The order of the low levels of Li₃H⁸⁺ (line with spacings R, 3R/2 and R, R = 1 bohr)

Two electrons move in the continuum around fixed nuclei: Li(1), Li(2), Li(3) and H lie on a line in that order, with spacings R, 3R/2 and R, where R = 1. In atomic units Ĥ = h₁ + h₂ + 1/r₁₂, with h = −∇²/2 − 3/r_Li(1) − 3/r_Li(2) − 3/r_Li(3) − 1/r_H. Energies omit the nuclear repulsion, 3/1 + 9/1 + 9/1.5 + 3/2.5 + 9/2.5 + 3/3.5 ≈ 23.657. The point group is C∞v, of whose rotations about the z axis only multiples of 45° are used to sort the states. Levels are numbered 1¹Σ⁺, 2¹Σ⁺, … in each sector. How much of their order can be proved?

Bounds are rounded outwards (lower ones down, upper ones up). Gaps come from the printed numbers.

The states of h below −2.36 are counted by the eigenvalues above 1 of its Birman–Schwinger kernel. Expanding that in 2024 Sturmians, with a bound on the rest, shows that eigenvalue number 27 is at most 0.992, so there are only 26: 10×σ + 5×π + 2×δ + φ. Gaussian orbitals |i⟩ approximate those, and 3×σ + 2×π more allow for correlation. Bounds on their residuals prove h ≥ Σ eᵢ|i⟩⟨i| − 2.36(1 − P), where P projects on all 33. These are the main ones used below, with their radius about the centre of charge, their mean inverse distance from each kind of centre (which shows where they sit) and their e:

orbital | √⟨r²⟩ | ⟨1/r_Li(1)⟩ | ⟨1/r_Li(2)⟩ | ⟨1/r_Li(3)⟩ | ⟨1/r_H⟩ | e
1σ | 0.922 | 1.57 | 2.54 | 0.61 | 0.37 | −10.224
2σ | 1.22 | 0.79 | 0.77 | 2.59 | 0.86 | −8.762
3σ | 1.28 | 2.19 | 1.63 | 0.94 | 0.45 | −8.149

Without repulsion a configuration has its bare energy, the sum of its e. A state with an electron outside P is only known to lie above −10.224 − 2.36 = −12.584, a ceiling on every bound from these orbitals. Bazley's projection restores part of the repulsion: by Cauchy–Schwarz, 1/r₁₂ is at least the operator that is (Q r₁₂ Q)⁻¹ on a set Q of configurations and 0 elsewhere, so that replacement lowers every level. Here Q holds all 1089 products, and the true Ĥ in the same space gives upper bounds (46 s). Each gap is relative to the level's distance below the one-electron ion at −10.214.

level | leading configuration (uncertified) | its bare energy | lower | upper | gap
1¹Σ⁺ | (1σ)² 92% | −10.224 − 10.224 = −20.448 | −19.080 | −18.945 | 1.5%
1³Σ⁺ | 1σ 2σ 97% | −10.224 − 8.762 = −18.986 | −18.383 | −18.358 | 0.31%
2¹Σ⁺ | 1σ 2σ 90% | −10.224 − 8.762 = −18.986 | −18.289 | −18.243 | 0.57%
2³Σ⁺ | 1σ 3σ 97% | −10.224 − 8.149 = −18.373 | −17.504 | −17.437 | 0.93%
3¹Σ⁺ | 1σ 3σ 61% | −10.224 − 8.149 = −18.373 | −16.971 | −16.783 | 2.9%
4¹Σ⁺ | (2σ)² 41% | −8.762 − 8.762 = −17.524 | −16.518 | −16.391 | 2.1%
3³Σ⁺ | 2σ 3σ 99% | −8.762 − 8.149 = −16.911 | −16.388 | −16.353 | 0.57%
5¹Σ⁺ | 2σ 3σ 56% | −8.762 − 8.149 = −16.911 | −15.682 | −15.452 | 4.4%

The same calculation puts every other level at −15.117 or above, so exactly 5·1 + 3·3 = 14 states lie lower, counting each level's spin and spatial degeneracy. The proved order is 1¹Σ⁺ < 1³Σ⁺ < 2¹Σ⁺ < 2³Σ⁺ < 3¹Σ⁺ < 4¹Σ⁺ < 3³Σ⁺ < 5¹Σ⁺.

Separate Temple–Lehmann bounds with correlated Gaussians narrow 1¹Σ⁺ to [−18.95861, −18.95741], 1³Σ⁺ to [−18.35997, −18.359728], 2³Σ⁺ to [−17.44167, −17.44128] and 3³Σ⁺ to [−16.35530, −16.35454].

Where one configuration makes up at least half of both a triplet and a singlet of the same symmetry, the best of these enclosures test Hund's rule. The means are those of the pure configuration in each spin:

configuration | levels | ⟨r₁₂⟩ | ⟨1/r₁₂⟩ | singlet − triplet | lower level
1σ 2σ | 1³Σ⁺, 2¹Σ⁺ | 1.78, 1.60 | 0.639, 0.826 | [0.070728, 0.11697] | triplet
1σ 3σ | 2³Σ⁺, 3¹Σ⁺ | 1.27, 0.967 | 0.905, 1.67 | [0.47028, 0.65867] | triplet
2σ 3σ | 3³Σ⁺, 5¹Σ⁺ | 2.20, 1.46 | 0.528, 1.18 | [0.67254, 0.90330] | triplet